One electron in H₄³⁺, with neighbouring nuclei 1.65 bohr apart

Nuclei of charges 1, 1, 1 and 1 are fixed with the last three 1.65 bohr from the first, along x, −x and y. In atomic units and in the continuum, an electron has h = −∇²/2 − Σ Zₖ/rₖ. Bound its lowest level E.

Final and intermediate bounds are rounded outwards (lower ones down, upper ones up), with their coefficients and those of P rounded in the safe direction and distances between nuclei down. Gaps come from the printed bounds.

1. The united atom. With kinetic shares 1/4, 1/4, 1/4, 1/4, h is an average of atoms of charge 4, so E ≥ −4²/2 = −8.

2. One function on each nucleus. With K = (κ² − ∇²)/2, each 1/rₖ is K/κ on e^(−κrₖ) and at most K/(2κ) on its K-orthogonal complement (Coulomb Sturmians). In K's inner product their normalized overlap is S = (1 + κd)e^(−κd) at distance d. So h's nth level is at least −κ²/2 if Σ Zₖ + λₙ ≤ 2κ, where λₙ is the nth largest eigenvalue of SₖₗZₗ.
At κ = 2.58, S is at most 0.0745 (d = 1.65), 0.0171 (d = 1.65√2) and 0.0020 (d = 3.3), and λ₁ is at most the largest row sum with the weights 1, 0.61, 0.61, 0.67:
nucleus 1: 1 + 1.89·0.0745 ≤ 1.141
nuclei 2 and 3: 1 + (0.0745 + 0.67·0.0171 + 0.61·0.0020)/0.61 ≤ 1.143
nucleus 4: 1 + (0.0745 + 1.22·0.0171)/0.67 ≤ 1.143
As 4 + 1.143 ≤ 2·2.58, E ≥ −2.58²/2 ≥ −3.329.

3. Sharing between pairs of nuclei. Take a charge 1 from each end of 1–4 and a charge 1 from each end of 2–3, and share the kinetic energy in proportion to charge. That makes h an average of diatomics h′ with charges 2 and 2. Let R be a diatomic's length, and r₁ and r₂ the distances to its ends. Put ξ = (r₁ + r₂)/R, η = (r₂ − r₁)/R, x = η² and ψ = (ξ + c)^σ·e^(−pξ)P(x), with σ = 4R/(2p) − 1. Then h′ψ/ψ + 2p²/R² = (GP/P − f)/(2r₁r₂), where y = 1/(ξ + c),
f = σ[2pc + σ + 1 − 2(p(c² − 1) + cσ)y + (σ − 1)(c² − 1)y²] and GP = (1 − x)(p²P − 2P′ − 4xP″) + 4xP′.
By Barta's inequality, P > 0 and GP ≥ P·max f prove that h′ is at least −2p²/R². P comes from the power series, and a polynomial is nonnegative on [0, 1] if its coefficients' running sums are.
R = 1.65, p = 2.18: σ = 6.6/4.36 − 1 ≈ 0.51376, and c = 0.89 gives f ≤ 2.772 − 0.004y + 0.052y² ≤ 2.785 for 0 < y ≤ 1/1.89. P = 1 + 0.983x + 0.256x² + 0.032x³ has GP − 2.785P = 0.0014 + 0.0075542x − 0.0079548x² + 0.1903424x³ − 0.1520768x⁴, with running sums 0.0014, 0.0089542, 0.0009994, 0.1913418, 0.039265. So h′ ≥ −2·2.18²/1.65² ≥ −3.492.
R = 3.3, p = 3.8: σ = 13.2/7.6 − 1 ≈ 0.73684, and c = 0.9 gives f ≤ 6.320 + 0.087y + 0.037y² ≤ 6.377 for 0 < y ≤ 1/1.9. P = 1 + 4.03x + 3.51x² + 1.34x³ + 0.29x⁴ has GP − 6.377P = 0.003 + 0.11389x + 0.10793x² + 0.16002x³ + 3.86867x⁴ − 4.1876x⁵, with running sums 0.003, 0.11689, 0.22482, 0.38484, 4.25351, 0.06591. So h′ ≥ −2·3.8²/3.3² ≥ −2.652.
Hence E ≥ −(1/2)·3.492 − (1/2)·2.652 = −3.072.

4. A trial state. Put (3 + 3s + s²)e^(−s) at the centre of charge, with s = 2.2r. Its kinetic energy is (3/22)·2.2², and its potential is 2.2·v(s), with v = 1/s − (1/s + 148/99 + 98s/99 + 4s²/11 + 2s³/27 + 2s⁴/297)e^(−2s).
Charge 1 at distance 0.4125: s = 0.9075 and v ≥ 0.47425.
Charge 1 at distance 1.2375: s = 2.7225 and v ≥ 0.32794.
Charge 2 at distance 1.65√(17/16): s ≤ 3.7418 and v ≥ 0.25839.
So E ≤ (3/22)·2.2² − 2.2·(0.47425 + 0.32794 + 2·0.25839) ≤ −2.241.

Result: −3.072 ≤ E ≤ −2.241. Relative to the trial state's total binding, 2.241, the gaps are 257% (united atom), 48.5% (Sturmians) and 37.1% (pairs of nuclei). A Gaussian basis gives −2.328 (uncertified), 0.744 above the lower bound and 0.087 below the upper. The nuclei repel by 3/1.65 + 2/(1.65√2) + 1/3.3 ≥ 2.978, so the total is at least −0.094, above the −1/2 of separated nuclei.

Second case. Nuclei of charges 1, 1, 1 and 1 are fixed with the last three 2 bohr from the first, along x, −x and y.

1. The united atom. As in the last case.

2. One function on each nucleus.
At κ = 2.54, S is at most 0.0379 (d = 2), 0.0063 (d = 2√2) and 0.0005 (d = 4), and λ₁ is at most the largest row sum with the weights 1, 0.6, 0.6, 0.65:
nucleus 1: 1 + 1.85·0.0379 ≤ 1.071
nuclei 2 and 3: 1 + (0.0379 + 0.65·0.0063 + 0.6·0.0005)/0.6 ≤ 1.071
nucleus 4: 1 + (0.0379 + 1.2·0.0063)/0.65 ≤ 1.070
As 4 + 1.071 ≤ 2·2.54, E ≥ −2.54²/2 ≥ −3.226.

3. Sharing between pairs of nuclei. Take a charge 1 from each end of 1–4 and a charge 1 from each end of 2–3, and share the kinetic energy in proportion to charge. That makes h an average of diatomics h′ with charges 2 and 2.
R = 2, p = 2.53: σ = 8/5.06 − 1 ≈ 0.58103, and c = 0.896 gives f ≤ 3.553 − 0.025y + 0.049y² ≤ 3.554 for 0 < y ≤ 1/1.896. P = 1 + 1.42x + 0.51x² + 0.08x³ has GP − 3.554P = 0.0069 + 0.041698x + 0.162641x² + 0.323293x³ − 0.512072x⁴, with running sums 0.0069, 0.048598, 0.211239, 0.534532, 0.02246. So h′ ≥ −2·2.53²/2² ≥ −3.201.
R = 4, p = 4.51: σ = 16/9.02 − 1 ≈ 0.77384, and c = 0.9 gives f ≤ 7.655 + 0.249y + 0.034y² ≤ 7.796 for 0 < y ≤ 1/1.9. P = 1 + 6.272x + 7.997x² + 4.422x³ + 1.402x⁴ has GP − 7.796P = 0.0001 + 0.0044952x + 0.0220605x² + 0.0222305x³ + 28.586906x⁴ − 28.5168202x⁵, with running sums 0.0001, 0.0045952, 0.0266557, 0.0488862, 28.6357922, 0.118972. So h′ ≥ −2·4.51²/4² ≥ −2.543.
Hence E ≥ −(1/2)·3.201 − (1/2)·2.543 = −2.872.

4. A trial state. Put (3 + 3s + s²)e^(−s) at the centre of charge, with s = 2r. Its kinetic energy is (3/22)·2², and its potential is 2·v(s), with v = 1/s − (1/s + 148/99 + 98s/99 + 4s²/11 + 2s³/27 + 2s⁴/297)e^(−2s).
Charge 1 at distance 0.5: s = 1 and v ≥ 0.46822.
Charge 1 at distance 1.5: s = 3 and v ≥ 0.30701.
Charge 2 at distance 2√(17/16): s ≤ 4.1232 and v ≥ 0.23751.
So E ≤ (3/22)·2² − 2·(0.46822 + 0.30701 + 2·0.23751) ≤ −1.955.

Result: −2.872 ≤ E ≤ −1.955. Relative to the trial state's total binding, 1.955, the gaps are 309% (united atom), 65.0% (Sturmians) and 46.9% (pairs of nuclei). A Gaussian basis gives −2.043 (uncertified). The nuclei repel by 3/2 + 2/(2√2) + 1/4 ≥ 2.457, so the total is at least −0.415, above the −1/2 of separated nuclei.

Third case. Nuclei of charges 1, 1, 1 and 1 are fixed with the last three 3 bohr from the first, along x, −x and y.

1. The united atom. As in the last case.

2. One function on each nucleus.
At κ = 2.51, S is at most 0.0046 (d = 3), 0.0003 (d = 3√2) and 0.0001 (d = 6), and λ₁ is at most the largest row sum with the weights 1, 0.58, 0.58, 0.6:
nucleus 1: 1 + 1.76·0.0046 ≤ 1.009
nuclei 2 and 3: 1 + (0.0046 + 0.6·0.0003 + 0.58·0.0001)/0.58 ≤ 1.009
nucleus 4: 1 + (0.0046 + 1.16·0.0003)/0.6 ≤ 1.009
As 4 + 1.009 ≤ 2·2.51, E ≥ −2.51²/2 ≥ −3.151.

3. A ball around each nucleus. For any vector field F, −∇² ≥ div F − F². Take F outward, of size Z(1 − x²) with x = r/a, in disjoint balls of radius a, and zero outside. In a ball that leaves the potential −W, with W ≤ Z²(1 − x²)²/2 + 2Zx/a + Σ Zₖ/(dₖ − ax), summed over the other nuclei at distances dₖ. That sum is convex, so it lies below its chord. The resulting quartic is convex for x ≥ 0.6, and below that x² − x⁴/2 ≥ 0.82x². Outside the balls the attraction is harmonic, so it peaks on a surface, where it's below W. Hence E ≥ −max W.
Nucleus 1, a = 1.5: the chord runs from 3/3 = 1 to 3/1.5 = 2, so
W ≤ 1.5 + 2.334x − x² + x⁴/2 ≤ max(1.5 + 0.6·2.334 − 0.36·0.82, 3.334) = 3.334.
Nuclei 2 and 3, a = 1.5: the chord runs from 1/3 + 1/4.242 + 1/6 ≤ 0.7358 to 1/1.5 + 1/2.742 + 1/4.5 ≤ 1.254, so
W ≤ 1.2358 + 1.852x − x² + x⁴/2 ≤ max(1.2358 + 0.6·1.852 − 0.36·0.82, 2.5878) ≤ 2.588.
Nucleus 4, a = 1.5: the chord runs from 1/3 + 2/4.242 ≤ 0.8049 to 1/1.5 + 2/2.742 ≤ 1.397, so
W ≤ 1.3049 + 1.926x − x² + x⁴/2 ≤ max(1.3049 + 0.6·1.926 − 0.36·0.82, 2.7309) ≤ 2.731.
So E ≥ −3.334.

4. A trial state. Put e^(−s) at nucleus 1, with s = 1.04r. Its kinetic energy is (1/2)·1.04², and its potential is 1.04·v(s), with v = 1/s − (1/s + 1)e^(−2s).
Charge 1 at the centre: v = 1.
Charge 3 at distance 3: s = 3.12 and v ≥ 0.31793.
So E ≤ (1/2)·1.04² − 1.04·(1 + 3·0.31793) ≤ −1.491.

Result: −3.151 ≤ E ≤ −1.491. Relative to the trial state's total binding, 1.491, the gaps are 437% (united atom), 111% (Sturmians) and 124% (balls). The nuclei repel by 3/3 + 2/(3√2) + 1/6 ≥ 1.638, so the total is at least −1.513, which doesn't exclude binding below −1/2.